The Neumann gap of a polyomino of 20 squares

· · · · A · ·
· B · C D · ·
· E F G · · ·
· H I J K L M
N O P Q R · ·
· · · · S T ·

With ∂ψ/∂n = 0 on the boundary of these 20 unit squares, the continuum −∇² has λ₁ = 0. Bound λ₂. Does the Payne–Weinberger bound for convex regions survive?

Bounds are rounded outwards (lower ones down, upper ones up). Widths come from the printed bounds.

Let m be the mean of ψ on a square. Over adjacent pairs, Σ(m − m′)² ≤ ∫|∇ψ|², and the variance within the squares is at most ∫|∇ψ|²/π². Adding the variances between and within them gives 1/λ₂ ≤ 1/a + 1/π², where a is the gap of the squares' graph Laplacian.

Dropping EH, FI, OP, PQ and QR leaves a tree. Join every pair of squares by its path. By Cauchy–Schwarz, 20/a is at most the largest total length of the paths through one link.

link | smaller side | sizes | each side's summed distances to it | total length
GJ | ABCDEFG | 7, 13 | 12, 28 | 7×13 + 13×12 + 7×28 = 443
JK | KLMRST | 6, 14 | 9, 32 | 6×14 + 14×9 + 6×32 = 402
IJ | HINOP | 5, 15 | 7, 35 | 5×15 + 15×7 + 5×35 = 355
HI | HNO | 3, 17 | 3, 51 | 3×17 + 17×3 + 3×51 = 255
KR | RST | 3, 17 | 3, 49 | 3×17 + 17×3 + 3×49 = 249
CG | ACD | 3, 17 | 3, 47 | 3×17 + 17×3 + 3×47 = 243
FG | BEF | 3, 17 | 3, 47 | 3×17 + 17×3 + 3×47 = 243
HO | NO | 2, 18 | 1, 68 | 2×18 + 18×1 + 2×68 = 190
RS | ST | 2, 18 | 1, 66 | 2×18 + 18×1 + 2×66 = 186
CD | AD | 2, 18 | 1, 64 | 2×18 + 18×1 + 2×64 = 182
EF | BE | 2, 18 | 1, 64 | 2×18 + 18×1 + 2×64 = 182
KL | LM | 2, 18 | 1, 52 | 2×18 + 18×1 + 2×52 = 158
NO | N | 1, 19 | 0, 86 | 19 + 86 = 105
ST | T | 1, 19 | 0, 84 | 19 + 84 = 103
AD | A | 1, 19 | 0, 82 | 19 + 82 = 101
BE | B | 1, 19 | 0, 82 | 19 + 82 = 101
LM | M | 1, 19 | 0, 70 | 19 + 70 = 89
IP | P | 1, 19 | 0, 56 | 19 + 56 = 75
JQ | Q | 1, 19 | 0, 46 | 19 + 46 = 65

So a ≥ 20/443 and λ₂ ≥ 0.0449. The full Laplacian has the diagonal (1, 1, 2, 2, 3, 3, 3, 3, 4, 4, 3, 2, 1, 1, 3, 3, 3, 3, 2, 1). With 0.149 taken off it, the pivots are 0.851, 0.851, 1.85, 0.136, 1.68, 2.25, −0.284, 2.34, 3.79, 6.79, 2.70, 1.48, 0.176, 0.851, 1.18, 1.52, 2.17, 1.49, 1.18, 0.0042. Only G's is negative, so a > 0.149 and λ₂ ≥ 0.146. From above, try a bilinear ψ with these corner values:

  ·   ·   ·   · −23 −23   ·   ·
  ·  −9  −9 −16 −20 −22   ·   ·
  ·  −9  −8 −10 −15 −21   ·   ·
  ·  −7  −6  −4   2  15  21  24
 −6  −5  −3   1   8  14  22  24
 −6  −5  −2   3  12  16  19   ·
  ·   ·   ·   ·  17  18  19   ·

Summed from A to T, ∫|∇ψ|² = (34 + 4 + 304 + 166 + 30 + 112 + 916 + 52 + 154 + 436 + 628 + 298 + 40 + 6 + 40 + 136 + 442 + 208 + 120 + 34)/6 = 2080/3, ∫ψ² = (17440 + 2758 + 8524 + 13768 + 2040 + 1816 + 2068 + 1018 + 400 + 328 + 3724 + 11812 + 18652 + 1092 + 526 + 70 + 1516 + 5728 + 8988 + 11680)/36 = 28487/9 and ∫ψ = 0. Without its mean, ψ gives λ₂ ≤ 0.220. On triangles of diameter h, Crouzeix–Raviart elements with Liu's correction, and conforming linear ones, give these lower and upper bounds:

h | edges | lower | upper | width/upper | time
1 | 136 | 0.171 | 0.223 | 23% | 10 ms
1/2 | 512 | 0.185 | 0.206 | 10% | 20 ms
1/4 | 1984 | 0.1911 | 0.1994 | 4.2% | 50 ms
1/8 | 7808 | 0.1935 | 0.1969 | 1.7% | 0.4 s (also bounding λ₃ to λ₆)

The farthest corners are 7 apart across and 2 in height. For a convex region, Payne and Weinberger would give λ₂ ≥ π²/53 = 0.186. Here it happens to hold, since λ₂ ≥ 0.1935.